A two-dimensional donor in a disc with a harmonic potential: local-energy bounds

In effective atomic units, H = −½∇² − 1/r + 0.0002r² acts in the 2D continuum region r < 8, with ψ = 0 at r = 8. States go as e^(imφ). Bound E, the second level with m = 1, from both sides. Levels are counted within that sector.

Bounds, including intermediate ones, are rounded outwards (lower ones down, upper ones up). Gaps and shortfalls come from the printed numbers.

The term 0.0002r² is at least 0. Removing the wall at r = 8 lowers every level, to the Coulomb level n = 1 + 3/2 = 5/2, so E ≥ −1²/(2·2.5²) = −0.08000. A share 0.76 of the kinetic energy holds −1/r above its level n = 3/2, −(2/9)/0.76. The other 0.24 sees the empty cavity, whose second level exceeds 0.3845, so E ≥ 0.24·0.3845 − (2/9)/0.76 ≥ −0.2002. The tangent 1/r ≤ (15/32)/r² + 8/15 turns the empty cavity's Bessel order 1 into 1/4. That function's second positive zero exceeds 5.906, so E ≥ 5.906²/128 − 8/15 ≥ −0.2609.

Put r = 8x and write the radial function as r f(x). On 0 < x < 1,
  Hf = [−625x f″ − 1875f′ − (10000 − 1024x³)f]/(80000x).
The boundary condition is f(1) = 0. Any such f with one simple node and a bounded local energy e = Hf/f is the second eigenfunction of H − e, with eigenvalue 0, so E lies between the extremes of e. The node is put at x = 9/23. For e to stay finite, f needs f′(0) = −(16/3)f(0) (the cusp), f″(1) = −3f′(1) and f″(9/23) = −(23/3)f′(9/23).

Degree 5 allows:
  f = (1 − x)(9 − 23x)(31914 − 56736x + 36091x² − 8280x³) = 287226 − 1531872x + 2874393x² − 2534360x³ + 1095053x⁴ − 190440x⁵,
  f′ = −1531872 + 5748786x − 7603080x² + 4380212x³ − 952200x⁴,
  f″ = 5748786 − 15206160x + 13140636x² − 3808800x³,
  80000x·Hf = 946755000x − 4984305000x² + 9211924424x³ − 8353291928x⁴ + 4847778432x⁵ − 2595184640x⁶ + 1121334272x⁷ − 195010560x⁸,
  e = (13149375 − 22473125x + 14434992x² − 7262208x³ + 4619648x⁴ − 1059840x⁵)/(319140000 − 567360000x + 360910000x² − 82800000x³).
Expand both polynomials in x^j(1 − x)^(5 − j):
j | numerator | denominator | ratio
0 | 13149375 | 319140000 | 0.04120
1 | 43273750 | 1028340000 | 0.04208
2 | 56036242 | 1282870000 | 0.04368
3 | 32697768 | 787170000 | 0.04154
4 | 9254583 | 243390000 | 0.03802
5 | 1408842 | 29890000 | 0.04713
The denominators are positive, so f has no other zero and e is a weighted mean of the ratios. Rows 4 and 5, rounded outwards, prove 0.03802 ≤ E ≤ 0.04714. Subdivision sharpens that to 0.04120 ≤ E ≤ 0.04714, with e least at x = 0.

Degree 7 does better:
  f = (1 − x)(9 − 23x)(21465 − 38160x + 23965x² − 4454x³ − 1313x⁴ + 506x⁵) = 193185 − 1030320x + 1930500x² − 1684646x³ + 681906x⁴ − 55872x⁵ − 46391x⁶ + 11638x⁷,
  f′ = −1030320 + 3861000x − 5053938x² + 2727624x³ − 279360x⁴ − 278346x⁵ + 81466x⁶,
  f″ = 3861000 − 10107876x + 8182872x² − 1117440x³ − 1391730x⁴ + 488796x⁵,
  80000x·Hf = 650700000x − 3511443750x² + 6815691440x³ − 6651907680x⁴ + 3927282000x⁵ − 1719413754x⁶ + 581891744x⁷ − 57212928x⁸ − 47504384x⁹ + 11917312x¹⁰,
  e = (36150000 − 66546875x + 49655080x² − 22934795x³ + 9740080x⁴ − 2280448x⁵ − 672256x⁶ + 259072x⁷)/(858600000 − 1526400000x + 958600000x² − 178160000x³ − 52520000x⁴ + 20240000x⁵).
Expand both polynomials in x^j(1 − x)^(7 − j):
j | numerator | denominator | ratio
0 | 36150000 | 858600000 | 0.042103
1 | 186503125 | 4483800000 | 0.041595
2 | 409523830 | 9830800000 | 0.041657
3 | 492387480 | 11769840000 | 0.041835
4 | 348864200 | 8343840000 | 0.041811
5 | 146828697 | 3514320000 | 0.041780
6 | 34292058 | 815080000 | 0.042072
7 | 3369858 | 80360000 | 0.041935
Rows 1 and 0, rounded outwards, prove 0.041594 ≤ E ≤ 0.042104. Subdivision sharpens that to 0.041735 ≤ E ≤ 0.042104, with e least near x = 0.34.

The next level in the sector is Δ ≈ 0.384 higher. Polynomials that share a numerical solution's node, near x = 0.3913, are fitted to flatten e about its energy. Checked exactly, they give:
degree | lower | upper | gap/Δ | seconds
7 | 0.04174 | 0.04199 | 6.5e-4 | 0.01
9 | 0.0418274 | 0.0418311 | 9.6e-6 | 0.02
11 | 0.041829121 | 0.041829150 | 7.6e-8 | 0.03

At E ≈ 0.04183 the eigenfunction's series begins 1 − 5.33x + 10.0x² − 8.76x³ + 3.68x⁴ − 0.591x⁵, and f/193185 begins 1 − 5.33x + 9.99x² − 8.72x³ + 3.53x⁴ − 0.289x⁵. The printed f of degree 7 has ⟨r⟩ ≈ 4.393, against 4.393 for the eigenfunction (both uncertified). Its bounds are 9.6e-4 Δ apart, while its mean energy is only 1.1e-8 Δ above E (from unrounded values). With the node held at 9/23, the fit of degree 11 gives only 0.041799 ≤ E ≤ 0.041843, a gap of 1.1e-4 Δ. The comparison bounds fall short of the best upper bound by 0.32 Δ (free atom), 0.63 Δ (shared kinetic energy) and 0.79 Δ (inverse-square tangent).

Local-energy bounds on the same level as the outer wall moves:
outer wall's r | lower | upper
5.6 | 0.29444 | 0.29445
7.2 | 0.09301 | 0.09302
8 | 0.04182 | 0.04183
10.4 | −0.03144 | −0.03143
The level crosses zero between r = 8 and 10.4.